Temple and Schur bounds for Ni₆ as a ring of 6

All 6 sites are Ni²⁺ (s = 1). H = Σ J Sᵢ·Sⱼ over 6 bonds (model values, cm⁻¹):
J = 8 on 1–6, 2–3, 3–4, 4–5, 5–6
J = 7 on 1–2
Bound E(S), the lowest energy of total spin S, and find the ground state's spin.

Bounds are rounded outwards (lower ones down, upper ones up), and the squared elements w and the terms of Schur's sum are rounded up. Errors and differences come from the printed numbers.

With S(…) summing spins, H is H₀ = 8 S(1,5)·S₆ + 8 S(2,4)·S₃ plus V = 7 S₁·S₂ + 8 S₄·S₅. If S(1,5), S(1,5,6), S(2,4) and S(2,3,4) have spins a, b, c and d, H₀ has Kambe's levels ε = −4 a(a+1) + 4 b(b+1) − 4 c(c+1) + 4 d(d+1) − 16. Piece by piece,
  7 S₁·S₂ ≥ −7×1×(1 + 1) = −14
  8 S₄·S₅ ≥ −8×1×(1 + 1) = −16
So V ≥ −14 − 16 = −30.

By Weyl, a sector's nth level is at least its nth ε − 30; ρ is this bound for n = 2. Its first Kambe state has ⟨H⟩ = η ≥ E, where each bond of V adds J × projection factors × the dot product of the groups it joins. V's squared elements w to other states follow from 6j symbols, and only nonzero ones are listed. Temple gives E ≥ η − Σw/(ρ − η) if η < ρ. The Schur complement gives E ≥ L if L < ρ and Σ w/(ε − 30 − L) ≤ η − L.

S = 0, 15 multiplets: (a, b, c, d) = (2, 1, 2, 1) at ε = −48, (1, 0, 1, 0) at −32, (1, 1, 2, 1) at −32, (2, 1, 1, 1) at −32, …
  η = −48 + 7×(3/4)×(3/4)×(−2) + 8×(3/4)×(3/4)×(−2) = −64.875, and ρ = −62.
  To (1, 0, 1, 0) at −32: w = (7 + 8)²×25/108 < 52.09
  To (1, 1, 2, 1) at −32: w = (7 − 8)²×15/64 < 0.2344
  To (2, 1, 1, 1) at −32: w = (7 − 8)²×15/64 < 0.2344
  To (1, 1, 1, 1) at −16: w = (7 + 8)²×25/576 < 9.766
  To (2, 2, 2, 2) at −16: w = (7 + 8)²×27/320 < 18.99
  To (1, 2, 2, 2) at 0: w = (7 − 8)²×1/320 = 0.003125
  To (2, 2, 1, 2) at 0: w = (7 − 8)²×1/320 = 0.003125
  To (1, 2, 1, 2) at 16: w = (7 + 8)²×1/8640 < 0.02605
  Temple: E ≥ −64.875 − 81.3471/2.875 ≥ −93.17, worse than Weyl's −78.
  Schur: L = −71.53 works, as 52.09/9.53 + 0.2344/9.53 + 0.2344/9.53 + 9.766/25.53 + 18.99/25.53 + 0.003125/41.53 + 0.003125/41.53 + 0.02605/57.53 ≤ 5.466 + 0.025 + 0.025 + 0.383 + 0.744 + 0.001 + 0.001 + 0.001 = 6.646 ≤ 6.655.

S = 1, 36 multiplets: (a, b, c, d) = (2, 1, 2, 1) at ε = −48, (1, 0, 2, 1) at −40, (2, 1, 1, 0) at −40, (1, 1, 2, 1) at −32, …
  η = −48 + 7×(3/4)×(3/4)×(−1) + 8×(3/4)×(3/4)×(−1) = −56.4375, and ρ = −70.
  To (1, 0, 2, 1) at −40: w = (7 − 8)²×5/16 = 0.3125
  To (2, 1, 1, 0) at −40: w = (7 − 8)²×5/16 = 0.3125
  To (1, 1, 2, 1) at −32: w = (7 − 8)²×15/256 < 0.0586
  To (2, 1, 1, 1) at −32: w = (7 − 8)²×15/256 < 0.0586
  To (2, 1, 2, 2) at −32: w = (7 + 8)²×27/256 < 23.74
  To (2, 2, 2, 1) at −32: w = (7 + 8)²×27/256 < 23.74
  To (1, 0, 1, 1) at −24: w = (7 + 8)²×25/432 < 13.03
  To (1, 1, 1, 0) at −24: w = (7 + 8)²×25/432 < 13.03
  To (1, 1, 1, 1) at −16: w = (7 + 8)²×25/2304 < 2.442
  To (1, 1, 2, 2) at −16: w = (7 − 8)²×5/256 < 0.01954
  To (2, 1, 1, 2) at −16: w = (7 − 8)²×1/256 < 0.003907
  To (1, 2, 2, 1) at −16: w = (7 − 8)²×1/256 < 0.003907
  To (2, 2, 1, 1) at −16: w = (7 − 8)²×5/256 < 0.01954
  To (2, 2, 2, 2) at −16: w = (7 + 8)²×81/1280 < 14.24
  To (1, 1, 1, 2) at 0: w = (7 + 8)²×5/6912 < 0.1628
  To (1, 2, 1, 1) at 0: w = (7 + 8)²×5/6912 < 0.1628
  To (1, 2, 2, 2) at 0: w = (7 − 8)²×3/1280 < 0.002344
  To (2, 2, 1, 2) at 0: w = (7 − 8)²×3/1280 < 0.002344
  To (1, 2, 1, 2) at 16: w = (7 + 8)²×1/11520 < 0.01954
  Temple fails, as η ≥ ρ.
  Schur: L = −70.12 works, as 0.3125/0.12 + 0.3125/0.12 + 0.0586/8.12 + 0.0586/8.12 + 23.74/8.12 + 23.74/8.12 + 13.03/16.12 + 13.03/16.12 + 2.442/24.12 + 0.01954/24.12 + 0.003907/24.12 + 0.003907/24.12 + 0.01954/24.12 + 14.24/24.12 + 0.1628/40.12 + 0.1628/40.12 + 0.002344/40.12 + 0.002344/40.12 + 0.01954/56.12 ≤ 2.605 + 2.605 + 0.008 + 0.008 + 2.924 + 2.924 + 0.809 + 0.809 + 0.102 + 0.001 + 0.001 + 0.001 + 0.001 + 0.591 + 0.005 + 0.005 + 0.001 + 0.001 + 0.001 = 13.402 ≤ 13.6825.

S = 2, 40 multiplets: (a, b, c, d) = (2, 1, 2, 1) at ε = −48, (1, 1, 2, 1) at −32, (2, 1, 1, 1) at −32, (2, 1, 2, 2) at −32, …
  η = −48 + 7×(3/4)×(3/4) + 8×(3/4)×(3/4) = −39.5625, and ρ = −62.
  To (1, 1, 2, 1) at −32: w = (7 − 8)²×15/256 < 0.0586
  To (2, 1, 1, 1) at −32: w = (7 − 8)²×15/256 < 0.0586
  To (2, 1, 2, 2) at −32: w = (7 + 8)²×243/1280 < 42.72
  To (2, 2, 2, 1) at −32: w = (7 + 8)²×243/1280 < 42.72
  To (1, 0, 2, 2) at −24: w = (7 − 8)²×1/16 = 0.0625
  To (2, 2, 1, 0) at −24: w = (7 − 8)²×1/16 = 0.0625
  To (1, 1, 1, 1) at −16: w = (7 + 8)²×25/2304 < 2.442
  To (1, 1, 2, 2) at −16: w = (7 − 8)²×9/256 < 0.03516
  To (2, 1, 1, 2) at −16: w = (7 − 8)²×9/1280 < 0.007032
  To (1, 2, 2, 1) at −16: w = (7 − 8)²×9/1280 < 0.007032
  To (2, 2, 1, 1) at −16: w = (7 − 8)²×9/256 < 0.03516
  To (2, 2, 2, 2) at −16: w = (7 + 8)²×189/6400 < 6.645
  To (1, 0, 1, 2) at −8: w = (7 + 8)²×1/432 < 0.5209
  To (1, 2, 1, 0) at −8: w = (7 + 8)²×1/432 < 0.5209
  To (1, 1, 1, 2) at 0: w = (7 + 8)²×1/768 < 0.293
  To (1, 2, 1, 1) at 0: w = (7 + 8)²×1/768 < 0.293
  To (1, 2, 2, 2) at 0: w = (7 − 8)²×7/6400 < 0.001094
  To (2, 2, 1, 2) at 0: w = (7 − 8)²×7/6400 < 0.001094
  To (1, 2, 1, 2) at 16: w = (7 + 8)²×7/172800 < 0.009115
  Temple fails, as η ≥ ρ.
  Schur: L = −65.39 works, as 0.0586/3.39 + 0.0586/3.39 + 42.72/3.39 + 42.72/3.39 + 0.0625/11.39 + 0.0625/11.39 + 2.442/19.39 + 0.03516/19.39 + 0.007032/19.39 + 0.007032/19.39 + 0.03516/19.39 + 6.645/19.39 + 0.5209/27.39 + 0.5209/27.39 + 0.293/35.39 + 0.293/35.39 + 0.001094/35.39 + 0.001094/35.39 + 0.009115/51.39 ≤ 0.018 + 0.018 + 12.602 + 12.602 + 0.006 + 0.006 + 0.126 + 0.002 + 0.001 + 0.001 + 0.002 + 0.343 + 0.02 + 0.02 + 0.009 + 0.009 + 0.001 + 0.001 + 0.001 = 25.788 ≤ 25.8275.

S = 3, 29 multiplets: (a, b, c, d) = (2, 1, 2, 2) at ε = −32, (2, 2, 2, 1) at −32, (1, 1, 2, 2) at −16, (2, 1, 1, 2) at −16, …
  η = −32 + 7×(3/4)×(5/12)×2 + 8×(5/12)×(3/4)×2 = −22.625. The lowest ε is degenerate, so Weyl's E ≥ −62 stands.

Diagonalization certifies −67.5195 ≤ E(0) ≤ −67.5194. Errors from that upper end, relative to η − E ≈ −64.875 + 67.5194 = 2.6444, with Schur and Ritz keeping the lowest Kambe states exactly:
  Weyl: ≥ −78 (396%)
  Temple: ≥ −93.17 (970%)
  1 state: ≥ −71.53 (152%), ≤ −64.875 (100%)
  4 states: ≥ −68.30 (30%), ≤ −66.40 (42%)
  6 states: ≥ −68.00 (18%), ≤ −66.48 (39%)
  10 states: ≥ −67.576 (2.1%), ≤ −67.422 (3.7%)
  14 states: ≥ −67.5200 (0.023%), ≤ −67.5156 (0.14%)
Second-order perturbation theory, −64.875 − 52.09/16 − 0.2344/16 − 0.2344/16 − 9.766/32 − 18.99/32 − 0.003125/48 − 0.003125/48 − 0.02605/64 ≈ −69.06, is too low by 58% of η − E.

For other spins Weyl gives E(4) ≥ −46 from (2, 2, 2, 2), E(5) ≥ −22 from (2, 2, 2, 3), E(6) ≥ 2 from (2, 3, 2, 3). That leaves S = 0 and 1 open. With every sector diagonalized, E(0) ≤ −67.5194 and any other spin has E ≥ −61.895, so 0 is lowest, by at least 5.6244 cm⁻¹.